Density-matrix conditions for a seven-site cluster with 13 bonds in the Hubbard model

The seven sites have one orbital each, and the 13 bonds are 1–2–…–7, 2–4, 2–6, 2–7, 3–6, 3–7, 4–7 and 5–7. The Hamiltonian is H = −t Σ hᵢⱼ + U Σ nᵢ↑nᵢ↓, where hᵢⱼ = Σσ (c†ᵢσ cⱼσ + h.c.) hops along a bond. Here t = −1 and U = 8, so energies are in units of |t|.

We bound E₀, the lowest energy of this finite lattice model with four electrons and any spin, by minimizing ⟨H⟩ under conditions that every two-electron density matrix obeys. The dual solutions are verified in interval arithmetic.

Bounds are rounded outwards (lower ones down, upper ones up). Gaps, gains and their percentages come from the printed numbers.

The one-electron levels are −2.252, −1.392, −1.226, 0 (twice), 0.759 and 4.112, so four free electrons close a shell below a gap of 0.166. The best determinant found, with Sᶻ = 1, gives E₀ ≤ −5.173 and a Lanczos vector of spin 1 over 441 determinants gives E₀ ≤ −5.917, a correlation energy of 0.744.

Averaged over spin rotations and the symmetry (4↔6), the one- and two-electron density matrices have 437 distinct entries, which fix ⟨H⟩ and are tied by ⟨Σnᵢ⟩ = 4 and ⟨c†c(Σnᵢ − 4)⟩ = 0. Condition D asks for ⟨A†A⟩ ≥ 0 for every combination A of products cc, which gives blocks of 28 singlet and 21 triplet pairs. Alone, it lets all 6 electron pairs take the ground state of two electrons with the one-body terms divided by 3. That energy is at least −1.2776 for a singlet and −1.2149 for a triplet, so E₀ ≥ 6×(−1.2776) = −7.6656. This puts 3.33 electrons in one orbital.

Q does the same for c†c†, and G for c†c less a constant, with 49 charge and 49 spin operators. T1 and T2 ask for ⟨A†A + AA†⟩ ≥ 0 with A made of ccc or of c†cc, in which three-electron terms cancel; T2 has 343 spin-½ and 147 spin-3/2 operators. Symmetry splits the blocks further.

conditions | largest block | seconds | E₀ ≥ | gap/correlation energy
DQ | 22 | 0.1 | −6.481 | 76%
DG | 37 | 0.3 | −6.067 | 20%
DQG | 37 | 0.4 | −6.053 | 18%
DQG + T1 | 76 | 0.8 | −5.996 | 11%
DQG + T2 terms within a bond | 60 | 0.5 | −6.053 | 18%
DQG + T2 terms on any two sites | 99 | 0.5 | −6.048 | 18%
DQG + T1 + T2 | 234 | 6.1 | −5.939 | 3.0%

The optima found violate the missing conditions by these lowest eigenvalues, for A with a unit vector of coefficients over distinct products of spin orbitals.

optimum | Q (singlet, triplet) | G (charge, spin) | T1 (spin ½, 3/2) | T2 (spin ½, 3/2)
D | −0.87, −0.87 | −0.95, −3.3 | −0.93, −0.93 | −3.3, −3.3
DQ | imposed | −0.15, −0.17 | −0.081, −0.054 | −0.22, −0.21
DG | −0.051, ≥ 0 | imposed | −0.073, ≥ 0 | −0.11, −0.025
DQG | imposed | imposed | −0.042, −0.0018 | −0.087, −0.040
DQG + T1 | imposed | imposed | imposed | −0.040, −0.022

A most violated T2 operator at the DQG optimum has 2%, 48% and 50% of its weight on one, two and three sites. Of the 0.114 that T1 and T2 gain together, T1 alone brings 50% and T2 within bonds 0%. Taking one block out of DQG lowers its unrounded bound by 3.295 for D's singlets, 0.143 for G's spin block, 0.025 for G's charge block, 0.018 for D's triplets and 0.014 for Q's singlets, and by under 0.001 for Q's triplets. Some of the uncertified optimal moments compare with the symmetry-averaged trial state's as follows.

moment | DQ | DQG | all five | trial state
⟨n₁⟩ | 0.333 | 0.304 | 0.322 | 0.320
⟨n₂⟩ | 0.638 | 0.610 | 0.603 | 0.602
⟨n₃⟩ | 0.605 | 0.616 | 0.611 | 0.614
⟨n₄⟩ | 0.592 | 0.591 | 0.583 | 0.585
⟨n₅⟩ | 0.540 | 0.512 | 0.526 | 0.520
⟨n₁↑n₁↓⟩ | 0.0002 | 0.0003 | 0.001 | 0.001
⟨n₂↑n₂↓⟩ | 0.004 | 0.007 | 0.009 | 0.009
⟨n₃↑n₃↓⟩ | 0.002 | 0.003 | 0.006 | 0.006
⟨n₄↑n₄↓⟩ | 0.004 | 0.010 | 0.011 | 0.012
⟨n₅↑n₅↓⟩ | 0.003 | 0.007 | 0.009 | 0.010
⟨h₁₂⟩ | −0.842 | −0.805 | −0.819 | −0.819
⟨h₂₃⟩ | −0.205 | −0.195 | −0.236 | −0.245
⟨h₂₄⟩ | −0.529 | −0.456 | −0.440 | −0.438
⟨h₂₇⟩ | −0.265 | −0.296 | −0.272 | −0.258
⟨h₃₄⟩ | −0.613 | −0.589 | −0.579 | −0.566
⟨S₁·S₂⟩ | −0.069 | −0.022 | −0.026 | −0.025
⟨S₂·S₃⟩ | 0.053 | 0.044 | 0.060 | 0.064
⟨S₂·S₄⟩ | −0.045 | −0.048 | −0.025 | −0.018
⟨S₂·S₇⟩ | 0.075 | −0.048 | 0.036 | 0.083
natural occupation 1 | 1.885 | 1.749 | 1.725 | 1.718
natural occupation 2 | 0.983 | 1.011 | 1.000 | 0.991
natural occupation 3 | 0.907 | 0.922 | 0.955 | 0.974
natural occupation 4 | 0.108 | 0.167 | 0.159 | 0.161

As U varies, the first three rungs give these lower bounds.

U | best determinant | trial spin | E₀ ≤ | DQ | DG | DQG | last gap/correlation energy
−4 | −11.151 | 0 | −11.868 | −26.027 | −11.974 | −11.973 | 15%
1 | −6.7549 | 0 | −6.8050 | −6.885 | −6.8165 | −6.8141 | 18%
2 | −6.399 | 1 | −6.546 | −6.734 | −6.586 | −6.579 | 22%
4 | −5.771 | 1 | −6.226 | −6.595 | −6.312 | −6.300 | 16%
8 | −5.173 | 1 | −5.917 | −6.481 | −6.067 | −6.053 | 18%
16 | −4.870 | 1 | −5.695 | −6.406 | −5.911 | −5.895 | 24%